The zero-point energy of springs on a square

Each site has a position x and a momentum p = −i∂/∂x. Enclose the lowest eigenvalue E₀ of
  (a) 2H = Σ pᵢ² + 3x₁² + 3x₂² + 3x₃² + 3x₄² + (x₁ − x₂)² + (x₁ − x₄)² + (x₂ − x₃)² + (x₃ − x₄)²
  (b) 2H = Σ pᵢ² + 4x₁² + 4x₂² + 4x₃² + 4x₄² + (x₁ − x₂)² + (x₁ − x₄)² + (x₂ − x₃)² + (x₃ − x₄)²
  (c) 2H = Σ pᵢ² + 4x₁² + 3x₂² + 4x₃² + x₄² + (x₁ − x₂)² + (x₁ − x₄)² + (x₂ − x₃)² + (x₃ − x₄)²

Bounds are rounded outwards (lower ones down, upper ones up), and the rounded matrix W has its diagonal lowered where the proof needs it. Percentages come from the rounded numbers as printed.

(a) The potential is xᵀKx/2, with K = [[5, −1, 0, −1], [−1, 5, −1, 0], [0, −1, 5, −1], [−1, 0, −1, 5]]. Dropping the springs gives E₀ ≥ 2√3 ≥ 3.4641, and a product of Gaussians gives E₀ ≤ ½Σ√Kᵢᵢ = 2√5 ≤ 4.4722. The exact answer is ½ tr √K, so let W be a rounded, symmetric √K. With A = ∇ + Wx and R = K − W², 2H = A†·A + ΣWᵢᵢ + xᵀRx. If R is diagonally dominant then R ⪰ 0, and ½ tr W is a lower bound. The energy of the state exp(−xᵀWx/2) exceeds that by ¼ tr(RW⁻¹), which is at most (tr R)/(4w) if W ⪰ w > 0.

Take W = [[2.1, −0.2, 0, −0.2], [−0.2, 2.1, −0.2, 0], [0, −0.2, 2.1, −0.2], [−0.2, 0, −0.2, 2.1]].
Then R = [[0.51, −0.16, −0.08, −0.16], [−0.16, 0.51, −0.16, −0.08], [−0.08, −0.16, 0.51, −0.16], [−0.16, −0.08, −0.16, 0.51]], whose diagonal dominates by 0.11, 0.11, 0.11, 0.11. So E₀ ≥ 4.2. Gershgorin's discs give w = 1.7, and E₀ ≤ 4.2 + 2.04/(4·1.7) = 4.5, which does not improve on the earlier upper bound.

Take W = [[2.18, −0.22, −0.02, −0.22], [−0.22, 2.18, −0.22, −0.02], [−0.02, −0.22, 2.18, −0.22], [−0.22, −0.02, −0.22, 2.18]].
Then R = [[0.1504, −0.0496, −0.0096, −0.0496], [−0.0496, 0.1504, −0.0496, −0.0096], [−0.0096, −0.0496, 0.1504, −0.0496], [−0.0496, −0.0096, −0.0496, 0.1504]], whose diagonal dominates by 0.0416, 0.0416, 0.0416, 0.0416. So E₀ ≥ 4.36. Gershgorin's discs give w = 1.72, and E₀ ≤ 4.36 + 0.6016/(4·1.72) = 4781/1075 ≤ 4.4475.

Hence 4.36 ≤ E₀ ≤ 4.4475, a gap of 8.9% of the upper bound on what the springs add (4.4475 − 3.4641 = 0.9834). Numerically (uncertified) E₀ ≈ 4.4250, so the lower bound has 74% of the slack.

(b) Now K = [[6, −1, 0, −1], [−1, 6, −1, 0], [0, −1, 6, −1], [−1, 0, −1, 6]]. Without springs, E₀ ≥ 4, and a product of Gaussians gives E₀ ≤ ½Σ√Kᵢᵢ = 2√6 ≤ 4.8990.

Take W = [[2.4, −0.2, 0, −0.2], [−0.2, 2.4, −0.2, 0], [0, −0.2, 2.4, −0.2], [−0.2, 0, −0.2, 2.4]].
Then R = [[0.16, −0.04, −0.08, −0.04], [−0.04, 0.16, −0.04, −0.08], [−0.08, −0.04, 0.16, −0.04], [−0.04, −0.08, −0.04, 0.16]], whose diagonal dominates by 0, 0, 0, 0. So E₀ ≥ 4.8. Gershgorin's discs give w = 2, and E₀ ≤ 4.8 + 0.64/(4·2) = 4.88.

Hence 4.8 ≤ E₀ ≤ 4.88, a gap of 9.1% of the upper bound on what the springs add (4.88 − 4 = 0.88). Numerically E₀ ≈ 4.8637, so the lower bound has 80% of the slack.

(c) Now K = [[6, −1, 0, −1], [−1, 5, −1, 0], [0, −1, 6, −1], [−1, 0, −1, 3]]. Without springs, E₀ ≥ 5/2 + √3/2 ≥ 3.3660, and a product of Gaussians gives E₀ ≤ ½Σ√Kᵢᵢ = √3/2 + √5/2 + √6 ≤ 4.4336.

Take W = [[2.3, −0.2, 0, −0.2], [−0.2, 2.1, −0.2, 0], [0, −0.2, 2.3, −0.2], [−0.2, 0, −0.2, 1.5]].
Then R = [[0.63, −0.12, −0.08, −0.24], [−0.12, 0.51, −0.12, −0.08], [−0.08, −0.12, 0.63, −0.24], [−0.24, −0.08, −0.24, 0.67]], whose diagonal dominates by 0.19, 0.19, 0.19, 0.11. So E₀ ≥ 4.1. Gershgorin's discs give w = 1.1, and E₀ ≤ 4.1 + 2.44/(4·1.1) = 256/55 ≤ 4.6546, which does not improve on the earlier upper bound.

Take W = [[2.35, −0.2, 0, −0.25], [−0.2, 2.1, −0.2, −0.05], [0, −0.2, 2.35, −0.25], [−0.25, −0.05, −0.25, 1.65]].
Then R = [[0.375, −0.1225, −0.1025, −0.01], [−0.1225, 0.5075, −0.1225, 0.0875], [−0.1025, −0.1225, 0.375, −0.01], [−0.01, 0.0875, −0.01, 0.15]], whose diagonal dominates by 0.14, 0.175, 0.14, 0.0425. So E₀ ≥ 4.225. Gershgorin's discs give w = 1.1, and E₀ ≤ 4.225 + 1.4075/(4·1.1) = 7999/1760 ≤ 4.5449, which does not improve on the earlier upper bound.

Hence 4.225 ≤ E₀ ≤ 4.4336, a gap of 20% of the upper bound on what the springs add (4.4336 − 3.366 = 1.0676). Numerically E₀ ≈ 4.3830, so the lower bound has 76% of the slack.